Deep tunnelling of SiD₃ in cyclopropylsilane

The SiD₃ group of cyclopropylsilane (SMILES [SiH3]C1CC1) turns about its Si–C bond. In cm⁻¹, on 2π-periodic functions,

H = −1.92 d²/dφ² + V, V = 659(1 − cos 3φ)/2 + 2(1 − cos 6φ)/2.

V was fitted to MP2/def2-TZVP energies along a relaxed scan, and F = 1.92 comes from the reduced moment of inertia; the rounded numbers define H.

The ground state, of energy E₀, has period 2π/3. The lowest level whose state gains a phase exp(2πi/3) over that angle lies higher by δ. Bound δ without subtracting two energies. All claims are about this model, not about experiment.

Bounds on E₀, δ and the integrals M and R are rounded outwards (lower ones down, upper ones up), but the tabulated q± and ψ± to the nearest. Ratios, percentages and bounds on δ come from the printed numbers.

Put θ = 3φ, let ψ be the ground state, and write M = ∫ψ² dθ and R = ∫ψ⁻² dθ over one period. Write the other state as fψ, with f(θ + 2π) = exp(2πi/3)f(θ). Then δ = min 17.28∫ψ²|f′|²/∫ψ²|f|². Over any period f changes by √3|f|, so by Cauchy–Schwarz 3|f|² ≤ R∫ψ²|f′|², and δ ≥ 51.84/(MR). Since 4·2 < 659, V rises all the way from θ = 0 to π, and ψ falls. Now try f = 1 + (exp(2πi/3) − 1)t, with t(θ) = R⁻¹∫₀^θ ψ⁻². It has |f|² = 1 − 3t(1 − t), and ψ²t ≤ θ/R up to π, so ∫ψ²|f|² ≥ M − 3π²/R and δ ≤ 51.84/(MR − 3π²).

A rough E₀ is enough. With c = cos θ, exp(2.98c) has local energy 178.0467 − 278.0056c + 151.4533c² ≥ 50.4, which is Barta's lower bound. The state cos^12(θ/2) has ⟨c⟩ = 12/13 and energy 17.28·12²/92 + 659/26 + 2·25/(13·14) ≈ 27.05 + 25.35 + 0.27. So 50.4 ≤ E₀ ≤ 52.7.

Start at the barrier top with ψ = 1, ψ′ = 0, and follow ψ″ = qψ, q = (V − E₀)/17.28, into the well. By Sturm's comparison a larger q makes ψ larger. On 6 steps of 30°, use q₊ = (max V − 50.4)/17.28 or q₋ = (min V − 52.7)/17.28, with values of ψ± at each step's end:

θ | V | q₋ | q₊ | ψ₋ | ψ₊
180° to 150° | 659.0 to 615.4 | 32.56 | 35.22 | 9.95 | 11.2
150° to 120° | 615.4 to 495.8 | 25.64 | 32.69 | 149 | 227
120° to 90° | 495.8 to 331.5 | 16.13 | 25.77 | 1380 | 3450
90° to 60° | 331.5 to 166.3 | 6.571 | 16.27 | 6700 | 32100
60° to 30° | 166.3 to 44.6 | −0.4662 | 6.704 | 15300 | 157000
30° to 0° | 44.6 to 0.0 | −3.050 | −0.3331 | held | 367000

The first entries are cosh(5.706π/6) and cosh(5.935π/6). ψ₋ is held constant from the step on which it would turn down, since the true ψ keeps rising. Integrating exactly, M ≤ 2∫ψ₊² ≤ 8.57×10¹⁰ and R ≤ 2∫ψ₋⁻² ≤ 0.351, which already proves δ ≥ 1.72×10⁻⁹ cm⁻¹. The table refines the steps, and its starred rows use 52.538 ≤ E₀ ≤ 52.539, from 13 plane waves and a Schur complement.

steps | M | R | δ | upper/lower | time
6 | [3.99×10⁸, 8.57×10¹⁰] | [0.337, 0.351] | [1.72×10⁻⁹, 3.86×10⁻⁷] | 220 | 2 ms
20 | [3.11×10⁹, 1.64×10¹⁰] | [0.3372, 0.3395] | [9.31×10⁻⁹, 4.95×10⁻⁸] | 5.3 | 2 ms
100 | [5.89×10⁹, 8.89×10⁹] | [0.33754, 0.33844] | [1.72×10⁻⁸, 2.61×10⁻⁸] | 1.52 | 10 ms
500 | [6.68×10⁹, 7.85×10⁹] | [0.33762, 0.33833] | [1.95×10⁻⁸, 2.30×10⁻⁸] | 1.18 | 40 ms
2500 | [6.85×10⁹, 7.66×10⁹] | [0.33764, 0.33831] | [2.00×10⁻⁸, 2.25×10⁻⁸] | 1.13 | 200 ms
2500* | [6.898×10⁹, 6.986×10⁹] | [0.338247, 0.338258] | [2.193×10⁻⁸, 2.222×10⁻⁸] | 1.013 | 200 ms
20000* | [6.936×10⁹, 6.948×10⁹] | [0.3382517, 0.3382533] | [2.2057×10⁻⁸, 2.2097×10⁻⁸] | 1.0018 | 1.4 s

At 2500 steps the rough E₀ accounts for 89% of ln(upper/lower). In the end E₀ is known to 0.001 cm⁻¹ and δ to 4.0×10⁻¹¹, or 0.18% of itself; subtraction would need both levels to 13 digits (uncertified, it gives 2.2077×10⁻⁸). Half a tunnelling period of the SiD₃ group in cyclopropylsilane is about 0.00076 s. Mathieu's deep-well formula 103.68·√(2/π)·s^(3/4)·exp(−4√s), with s = 659/17.28 ≈ 38.1366 and the term 2(1 − cos 6φ)/2 ignored, gives 2.38×10⁻⁸, or 1.08 times the lower bound.

Gaps and ratios use the printed bounds unless stated. Intermediate decimals and uncertified values are each rounded from full precision. The final bounds are the row with 20000 steps, and the worked staircase is the first row.